4 repelling beads joined by 5 springs into two beads bridged by strands of 1, 2 and 2 springs

Classical beads a to d move in a plane. Each of the springs ab, ac, bc, bd, cd has the energy r²/2, and each of the 6 pairs of beads adds 1/r³, r being their distance. Springs can cross. Enclose the lowest energy E₀.

Bounds are rounded outwards (lower ones down, upper ones up), and energies in other dimensions up. Gaps come from the printed bounds.

For any w > 0, 1/r³ ≥ m(w) − wr²/2 with m = (5/2)(w/3)^(3/5), and equality at w = 3/r⁵. Giving each pair a weight w leaves Σ m(w) plus a quadratic form in the positions, with the matrix Ω = L − L(w), where L is the springs' graph Laplacian and L(w) that of the weights. So Ω ⪰ 0 proves E₀ ≥ Σ m(w).

Equal weights. The degrees are 2, 3, 3, 2, and det(λ − L) = λ(λ − 2)(λ − 4)². Its lowest nonzero root, 2, must cover the eigenvalue 4w of L(w), so w = 0.5 and E₀ ≥ 5.11.

Paths. There are 5, 1 pairs at graph distances D = 1, 2. Try w = c/D⁵. By Cauchy–Schwarz a pair's r² is at most D times the sum of r² along a shortest path, so it loads each spring there by c/D⁴, shared equally among such paths. The loads, divided by c, are
ab ac bd cd: 1 + (1/2)/16 = 1.0313
bc: 1
Loads up to 1 keep Ω ⪰ 0, so c ≈ 0.970. The unrounded c gives m ≈ 1.2695, 0.1587 and E₀ ≥ 6.506. Testing Ω directly allows almost no more.

Free weights. E is convex in the Gram matrix of the beads, so its minimum in 3 dimensions is easy to find, and its unrounded distances give the best w, here rounded down.
pairs | D | r | w | m
ab ac bd cd | 1 | 1.261 | 0.941 | 1.24687
bc | 1 | 1.232 | 1.05 | 1.33162
ad | 2 | 2.200 | 0.0581 | 0.23452
Ω has the diagonal 0.06, 0.068, 0.068, 0.06, and exact elimination finds only the positive pivots 0.06, 0.01, 0.003. So E₀ ≥ 6.5536. Weights of 14 digits (<0.01 s) give 6.5626318, and with the best of 150 descents in 2D,
6.5626318 ≤ E₀ ≤ 6.5626319.

Relative to the upper bound, the gap is 22% with equal weights, 0.86% with paths and under 0.0001% with free weights. The relaxed optimum spans 2 dimensions (numerically), with Σx² = 2.42, 0.759 along its principal axes. In 1D the best found is 8.708.